Gap of a valence-bond solid of spin 3

An infinite chain repeats the sites A, B, of spins 3, 3. H = Σhᵢ has P(4) + P(5) + P(6) on AB and 4P(4) + 4P(5) + 4P(6) on BA, where P(J) projects two neighbours on total spin J. Bound the bulk gap Δ.

All bounds are rounded outwards (lower ones down, upper ones up). The percentage width comes from the printed bounds, as does the factor after “at least”, which is rounded down.

The ground state Ω has n = 3, 3 spin-½ singlets on AB, BA, which caps J at 3, 3, and is unique by the AKLT argument. With x = Sᵢ·Sᵢ₊₁:
AB: J = 0, 1, 2, 3, 4, 5, 6 has x = −12, −11, −9, −6, −2, 3, 9, so h = (x + 12)(x + 11)(x + 9)(x + 6)(2x² − 26x + 75)/340200
BA: J = 0, 1, 2, 3, 4, 5, 6 has x = −12, −11, −9, −6, −2, 3, 9, so h = (x + 12)(x + 11)(x + 9)(x + 6)(2x² − 26x + 75)/85050

Upper bounds. The single mode ΣuᵢSᵢᶻΩ is orthogonal to Ω. Sᵢᶻ raises a bond's total spin J by at most 1, so the bond costs K|uᵢ − uᵢ₊₁|², with K the product of the top J's probability, the mean squared matrix element and the first penalty. Correlations are ⟨SᵢᶻSⱼᶻ⟩ = (Sᵢ+1)(Sⱼ+1)/3 times −n/(n+2) for each bond between.
bond | J: probability | squared element | K | −n/(n+2)
AB | 0: 1/7, 1: 12/35, 2: 12/35, 3: 6/35 | 3 → 4: 11/7 | 66/245 | −3/5
BA | 0: 1/7, 1: 12/35, 2: 12/35, 3: 6/35 | 3 → 4: 11/7 | 264/245 | −3/5
For uᵢ = (−1)ⁱ a cell has energy 264/49 and squared norm 40, so Δ ≤ 33/245. Optimizing a plane wave that alters Ω's matrix-product tensors on 1, 2 sites (24, 152 parameters, 0.1 s) gives Δ ≤ 0.0843, 0.0516 at a phase per cell of 0. On 1 site, waves with Sᶻ = 0, 1, 2 give 0.0843, 0.0843, 0.311.

On three sites the penalized spins of the two bonds overlap by 6j symbols. The lowest sectors of h₁ + h₂ with several states in which both bonds can be penalized:
sites | total spin | bond spins | overlaps | least nonzero level
ABA | 1 | 4 × 4 | [[3/14]] | 49E² − 245E + 187 = 0, E = (35 − 3√53)/14
ABA | 2 | 4,5 × 4,5 | [[1/2,1/7], [1/7,1/42]] | 21609E⁴ − 216090E³ + 687911E² − 738430E + 245025 = 0, E = 0.6522
ABA | 3 | 4,5,6 × 4,5,6 | [[97/154,17√11/154,3√13/154], [17√11/154,3/28,√143/924], [3√13/154,√143/924,1/924]] | 0.2715
ABA | 4 | 4,5,6 × 4,5,6 | [[9/22,13√429/462,√195/66], [13√429/462,23/84,√55/132], [√195/66,√55/132,1/132]] | 0.05052
ABA | 5 | 4,5,6 × 4,5,6 | [[−23/154,2√11/11,3√10/22], [2√11/11,1/2,√110/66], [3√10/22,√110/66,1/33]] | (E − 5)(3969E⁴ − 39690E³ + 124263E² − 125190E + 36673) = 0, E = 0.5156
ABA | 6 | 4,5,6 × 4,5,6 | [[−13/22,1/√22,3√6/11], [1/√22,2/3,2√33/33], [3√6/11,2√33/33,1/11]] | (E − 5)²(9E² − 45E + 35) = 0, E = (15 − √85)/6
BAB has the same least levels as ABA.
Over all sectors, listed or not, the nonzero levels are at least 0.0505 on ABA and BAB. As H² ≥ Σ(hᵢ + hᵢ₊₁)² − Σhᵢ², and h² is at most its largest weight times h, H² ≥ γH holds with γ, set by BA, equal to 0.0505 + 0.0505 − 4, which is not positive.

Lower bounds. Let εₘ be the least nonzero level of m consecutive terms with open ends. Terms more than 1 apart commute, so their products are ≥ 0, and ‖h‖ ≤ 4. Squaring the block and adding its translates, as Knabe did, then gives Δ ≥ (mεₘ − 4)/(m − 1), which no length below makes positive. More flexibly, a semidefinite program makes Σᵢⱼhᵢhⱼ/(m − |i − j|) − γΣhᵢ/m + Y⊗1 − 1⊗Y ≥ 0 on the block, where Y acts on the excited states of m − 1 terms, within each total spin. Over all translates Y cancels and only distant products are missing, so H² ≥ γH and Δ ≥ γ.
m | largest matrix | εₘ ≥ | its total spin and sites | unknowns in Y | γ | seconds
2 | 7 | 0.0505 | 4, ABA | 6 | fails (≈ −1.7) | 0.08
3 | 33 | 0.0421 | 1, BABA | 180 | fails (≈ −0.20) | 0.7
4 | 189 | 0.0500 | 4, ABABA | 5786 | 0.0164 | 57

What mattered at m = 4. Each version of that inequality is limited by a worst block state (uncertified), whose products at distance 0, 1, … add up to about the best γ, in units of its energy. With Y = 0 it has 18, 32, 32, 18% of its energy on successive terms (averaged over degenerate states), whereas Y forces equal shares, on average over where the block starts.
version | % of its energy in the leading parts of h | products by distance | γ
Y = 0 | AB(4): 53, AB(5): 19, BA(4): 18, BA(5): 8, the rest: 2 | 1.779, −2.487, 0.339, 0.009 | none
no products beyond distance 1 | AB(4): 45, AB(5): 28, BA(4): 15, BA(5): 10, the rest: 2 | 1.772, −2.362 | none
full | AB(4): 59, AB(5): 20, BA(4): 15, BA(5): 5, the rest: 1 | 1.6214, −1.9407, 0.3285, 0.0073 | 0.0164

So 0.0164 ≤ Δ ≤ 0.0516, a width of 68% of the upper bound. The bound from the best explicit u above is too high by a factor of at least 2.6.